An electron in a disc with a magnetic field and a Robin wall: local-energy bounds

In effective atomic units, H = ½(−i∇ + A)² acts in the 2D continuum region r < 2, with ∂ψ/∂r = 0.25ψ at r = 2. The vector potential A_φ = ½r describes a uniform field B = 1. States go as e^(imφ). Bound E, the lowest level with m = 1, from both sides. Levels are counted within that sector.

Bounds, including intermediate ones, are rounded outwards (lower ones down, upper ones up). Gaps and shortfalls come from the printed numbers.

Here ½(m/r + A_φ)² = 0.5/r² + 0.5 + 0.125r². Since 0.5 + 0.125r² ≥ 0.5, and the lowest level without it is at least 0.23, E ≥ 0.7300.

Put r = 2x and write the radial function as r f(x). On 0 < x < 1,
  Hf = [−x f″ − 3f′ + (4x + 4x³)f]/(8x).
The boundary condition is f′(1) = −½f(1). If f > 0 inside, E lies between the extremes of the local energy e = Hf/f (Barta). For e to stay finite, f needs f′(0) = 0.

Degree 2 allows:
  f = 5 − x²,
  f′ = −2x,
  f″ = −2,
  8x·Hf = 28x + 16x³ − 4x⁵,
  e = (7 + 4x² − x⁴)/(10 − 2x²).
Expand both polynomials in x^j(1 − x)^(4 − j):
j | numerator | denominator | ratio
0 | 7 | 10 | 0.700
1 | 28 | 40 | 0.700
2 | 46 | 58 | 0.793
3 | 36 | 36 | 1.000
4 | 10 | 8 | 1.250
The denominators are positive, so f has no other zero and e is a weighted mean of the ratios. Rows 0 and 4 prove 0.700 ≤ E ≤ 1.250.

Degree 7 does better:
  f = 517 − 282x² + 137x⁴ + 4x⁵ − 48x⁶ + 16x⁷,
  f′ = −564x + 548x³ + 20x⁴ − 288x⁵ + 112x⁶,
  f″ = −564 + 1644x² + 80x³ − 1440x⁴ + 672x⁵,
  8x·Hf = 4324x − 2348x³ − 140x⁴ + 1724x⁵ − 992x⁶ + 356x⁷ + 80x⁸ − 192x⁹ + 64x¹⁰,
  e = (1081 − 587x² − 35x³ + 431x⁴ − 248x⁵ + 89x⁶ + 20x⁷ − 48x⁸ + 16x⁹)/(1034 − 564x² + 274x⁴ + 8x⁵ − 96x⁶ + 32x⁷).
Expand both polynomials in x^j(1 − x)^(9 − j):
j | numerator | denominator | ratio
0 | 1081 | 1034 | 1.045455
1 | 9729 | 9306 | 1.045455
2 | 38329 | 36660 | 1.045526
3 | 86660 | 82908 | 1.045255
4 | 124100 | 118714 | 1.045370
5 | 117043 | 111922 | 1.045755
6 | 72966 | 69792 | 1.045478
7 | 29173 | 27912 | 1.045178
8 | 6832 | 6536 | 1.045288
9 | 719 | 688 | 1.045058
Rows 9 and 5, rounded outwards, prove 1.045058 ≤ E ≤ 1.045756. Subdivision sharpens that to 1.045058 ≤ E ≤ 1.045464, with e least at x = 1.

The next level in the sector is Δ ≈ 3.05 higher. Polynomials fitted to flatten e about a numerical solution's energy, checked exactly, give:
degree | lower | upper | gap/Δ | seconds
4 | 1.028 | 1.061 | 0.011 | 0.007
6 | 1.0447 | 1.0459 | 3.9e-4 | 0.01
8 | 1.045285 | 1.045302 | 5.6e-6 | 0.02
10 | 1.04529312 | 1.04529344 | 1.0e-7 | 0.02

At E ≈ 1.045 the eigenfunction's series begins 1 − 0.545x² + 0.266x⁴, and f/517 begins 1 − 0.545x² + 0.265x⁴ + 0.00774x⁵. The printed f of degree 7 has ⟨r⟩ ≈ 1.536, against 1.536 for the eigenfunction (both uncertified). Its bounds are 1.3e-4 Δ apart, while its mean energy is only 1.3e-9 Δ above E (from unrounded values). The comparison bound falls short of the best upper bound by 0.10 Δ (potential's minimum).

Local-energy bounds on the lowest level at five values of m:
m | lower | upper
1 | 1.0452 | 1.0453
0 | 0.1196 | 0.1197
−1 | 0.0452 | 0.0453
−2 | 0.2747 | 0.2748
−3 | 0.7975 | 0.7976
So E lies above the lowest levels of m = 0, −1, −2 and −3.